Bazley's bounds for two electrons in a three-dimensional trap, with truncated Coulomb repulsion

Two electrons in ℝ³ have H = ½(p₁² + p₂² + r₁² + r₂²) + V in oscillator units, with V = 20/(2 + r) at distance r. E is the lowest level with relative angular momentum 4 (a singlet) and an unexcited centre of mass.

Bounds are rounded outwards (lower ones down, upper ones up). Gaps come from the printed numbers.

Write the state as f(r) times the free r⁴ exp(−r²/4). On f, H = 7 + K + V, and means ⟨…⟩ have the weight r¹⁰ exp(−r²/2). Here Krᵏ = k rᵏ − k(k + 9) rᵏ⁻², so Kr² = −22 + 2r² and Kr⁴ = −52r² + 4r⁴. ⟨Krᵏ⟩ = 0 and ⟨r⟩ = μ = (256/63)√(2/π) ≈ 3.242198 give ⟨r²⟩ = 11, ⟨r³⟩ = 12μ, ⟨r⁴⟩ = 143, ⟨r⁵⟩ = 168μ, ⟨r⁶⟩ = 2145, ⟨r⁷⟩ = 2688μ, ⟨r⁸⟩ = 36465 and ⟨r⁹⟩ = 48384μ.

K has eigenfunctions f₀ = 1, f₁ = 1 − (1/11)r² and f₂ = 1 − (2/11)r² + (1/143)r⁴, at 0, 2 and 4, and ⟨f₁²⟩ = ⟨1 − (2/11)r² + (1/121)r⁴⟩ = 1 − 2 + 13/11 = 2/11 and ⟨f₂²⟩ = ⟨1 − (4/11)r² + (74/1573)r⁴ − (4/1573)r⁶ + (1/20449)r⁸⟩ = 1 − 4 + 74/11 − 60/11 + 255/143 = 8/143. If P projects on the first n, Schwarz's inequality gives Bazley's V ≥ P(PV⁻¹P)⁻¹P. K plus this smaller operator is an n × n matrix with all other levels untouched, so its levels are lower bounds. V⁻¹ = (2 + r)/20 needs
⟨f₀|2 + r|f₀⟩ = ⟨2 + r⟩ = 2 + μ
⟨f₀|2 + r|f₁⟩ = ⟨2 + r − (2/11)r² − (1/11)r³⟩ = 2 + μ − 2 − (12/11)μ = −(1/11)μ
⟨f₁|2 + r|f₁⟩ = ⟨2 + r − (4/11)r² − (2/11)r³ + (2/121)r⁴ + (1/121)r⁵⟩ = 4/11 + (25/121)μ
⟨f₀|2 + r|f₂⟩ = ⟨2 + r − (4/11)r² − (2/11)r³ + (2/143)r⁴ + (1/143)r⁵⟩ = −(1/143)μ
⟨f₁|2 + r|f₂⟩ = ⟨2 + r − (6/11)r² − (3/11)r³ + (74/1573)r⁴ + (37/1573)r⁵ − (2/1573)r⁶ − (1/1573)r⁷⟩ = −(47/1573)μ
⟨f₂|2 + r|f₂⟩ = ⟨2 + r − (8/11)r² − (4/11)r³ + (148/1573)r⁴ + (74/1573)r⁵ − (8/1573)r⁶ − (4/1573)r⁷ + (2/20449)r⁸ + (1/20449)r⁹⟩ = 16/143 + (131/1859)μ.
Normalized, V⁻¹ ≈ [[0.2621, −0.03456, −0.004793], [−0.03456, 0.2842, −0.04803], [−0.004793, −0.04803, 0.3042]], which is inverted before rounding.
n = 1 gives the level 20/(2 + μ) ≈ 3.815, but f₁ stays at 2, so only E − 7 ≥ 2.
For n = 2, inverting and adding K gives [[3.8774, 0.4715], [0.4715, 5.5758]], with lowest eigenvalue 4.7266 − √(0.8492² + 0.4715²) ≈ 3.755 < 4, so E − 7 ≥ 3.755.
For n = 3, inverting and adding K gives [[3.883, 0.496, 0.139], [0.496, 5.678, 0.589], [0.139, 0.589, 7.382]], with lowest eigenvalue 3.755 < 6, so E − 7 ≥ 3.755.

Rayleigh–Ritz in the same functions gives upper bounds. Here are the bounds on E − 7, with gaps relative to V's shift of this level, about 3.76.
n | lower | upper | gap
1 | 2.000 | 3.885 | 50%
2 | 3.755250 | 3.755317 | 0.0018%
4 | 3.755259 | 3.755273 | 0.00037%
8 | 3.75526640 | 3.75526703 | 1.7×10⁻⁵%
16 | 3.755266855 | 3.755266872 | 4.5×10⁻⁷%
32 | 3.75526686947 | 3.75526686977 | 8.0×10⁻⁹%
Altogether 10.75526686947 ≤ E ≤ 10.75526686977.